Onsager's lower bound for U⁷³⁺

U⁷³⁺ (potassium-like uranium) has 19 electrons and a fixed nucleus, with H = Σᵢ(−½∇ᵢ² − 92/rᵢ) + W (continuum, nonrelativistic, atomic units), where W sums 1/rᵢⱼ over 171 pairs. Bound its lowest energy E by replacing W with a one-electron potential.

Bounds are rounded outwards (lower ones down, upper ones up). Gaps and percentages come from the printed numbers.

The Hartree–Fock determinant [Ar] 3d ²D gives E ≤ −19422. Its repulsion, 1671, is a spherical Hartree energy of 1882 less X = 211 for exchange and self-interaction. Dropping W leaves hydrogenic shells with 2, 8 and 9 electrons, so E ≥ −92²(2/2 + 8/8 + 9/18) = −21160.

Smear each electron into a unit cloud ∝ exp(−|x − xᵢ|²/s²). By Newton's theorem two clouds repel by at most 1/rᵢⱼ, and the 19 clouds minus any screening charge σ have positive Coulomb energy, a square that we drop. If σ is a sum of Gaussians with charges q and radii a,

W ≥ Σᵢu(rᵢ) − D,  u(r) = Σq erf(r/√(a² + s²))/r − 1/(√(2π)s),  D = ΣΣqq′/√(π(a² + a′²)).

The electrons are now independent, so E is at least the sum of the 19 lowest levels of −½∇² − 92/r + u, less D. One Gaussian, with q = 17.2, a = 0.073 and s = 0.029, makes u = 17.2 erf(r/√0.00617)/r − 1/(0.029√(2π)) and D = 17.2²/(0.073√(2π)) ≤ 1616.76. Sturm counts bound the levels from below, per electron: 1s² −4003.23, 2s² −873.95, 2p⁶ −862.04, 3s² −363.58, 3p⁶ −356.26, 3d −339.54, so E ≥ −18130.86 − 1616.76 ≥ −19748.

Mean radii run from 0.016 to 0.16, so let each electron take, at each r, the allowed s that makes u largest. Each row refits the parameters (the first four rows start from the later ones), and its gap is measured from −19422.

Gaussians in σ | total charge | allowed widths | E ≥ | gap | gap/X | seconds
1 | 17.2 | 0.029 | −19748 | 326 | 1.55 | 0.9
3 | 19.1 | 0.027 | −19712 | 290 | 1.37 | 0.6
3 | 19.09 | 0.019, 0.05 | −19645 | 223 | 1.06 | 0.8
3 | 19 | 0.014, 0.026, 0.057 | −19628 | 206 | 0.976 | 0.9
1 | 16.2 | all | −19680 | 258 | 1.22 | 0.5
2 | 18.5 | all | −19616 | 194 | 0.919 | 0.7
3 | 19 | all | −19612 | 190 | 0.900 | 2

Of the first row's gap, more Gaussians alone remove 11%, free widths alone 21%, and both 42%.

With the single width 0.027, (q, a) = (1.1, 0.029), (6.8, 0.047), (11.2, 0.13) gives D ≤ 1672.96 and, per electron, the lower bounds 1s² −3986.64, 2s² −872.81, 2p⁶ −858.56, 3s² −359.03, 3p⁶ −352.04, 3d −337.96, so E ≥ −18038.52 − 1672.96 ≥ −19712.

The last row's (q, a) = (1.8, 0.016), (6.9, 0.047), (10.3, 0.14) gives D ≤ 1760.99 (the unrounded sum of self-energies near 80.8, 404, 302 and cross terms near 282, 148, 543). At a few radii, with one term for each Gaussian and the smeared electron's self-energy last, adding the terms as rounded:

r | best s | u(r) | screened charge 92 − ru
0.01 | 0.011 | 96 + 159 + 83 − 36 = 302 | 89.0
0.02 | 0.014 | 73 + 150 + 82 − 28 = 277 | 86.5
0.05 | 0.024 | 35.5 + 113.1 + 78.6 − 16.6 = 210.6 | 81.5
0.1 | 0.043 | 18.0 + 67.2 + 68.6 − 9.3 = 144.5 | 77.6
0.2 | 0.082 | 9.0 + 34.4 + 47.3 − 4.9 = 85.8 | 74.8

Its lowest levels, beside those of the bare nucleus:

subshell | electrons | −92²/2n² | level ≥ | running sum
1s | 2 | −4232 | −3946.37 | −7892.74
2s | 2 | −1058 | −867.60 | −9627.94
2p | 6 | −1058 | −850.80 | −14732.74
3s | 2 | −470 | −353.07 | −15438.88
3p | 6 | −470 | −346.14 | −17515.72
3d | 1 | −470 | −334.71 | −17850.43

So E ≥ −17850.43 − 1760.99 ≥ −19612, and the gap of 190 is 0.98% of the upper bound's size and 11% of the repulsion. Deleting each Gaussian in turn, without refitting, costs 69, 403 and 302.

Evaluating each step in the determinant splits the gap (uncertified):

source | first row | last row
smearing | 164.1 | 86.0
square: clouds about their spherical mean | 125.0 | 102.2
square: that mean minus σ | 33.7 | 0.2
the rest: orbital relaxation, mesh and rounding | 3.2 | 1.6

The hole energy, u minus the potential of σ, stands in for exchange. Per electron:

orbital | ⟨r⟩ | s there | exchange | hole energy | ratio
1s | 0.016 | 0.013 | −32.3 | −49.3 | 1.5
2s | 0.068 | 0.030 | −12.3 | −21.7 | 1.8
2p | 0.057 | 0.026 | −12.3 | −24.7 | 2.0
3s | 0.16 | 0.066 | −5.62 | −10.5 | 1.9
3p | 0.15 | 0.062 | −5.16 | −11.3 | 2.2
3d | 0.13 | 0.054 | −5.60 | −12.0 | 2.1

Summed over the determinant's electrons, hole energies overshoot exchange by 34, 93 and 53 in shells n = 1, 2 and 3. The gap is 57% of the 3d orbital's binding energy, 331.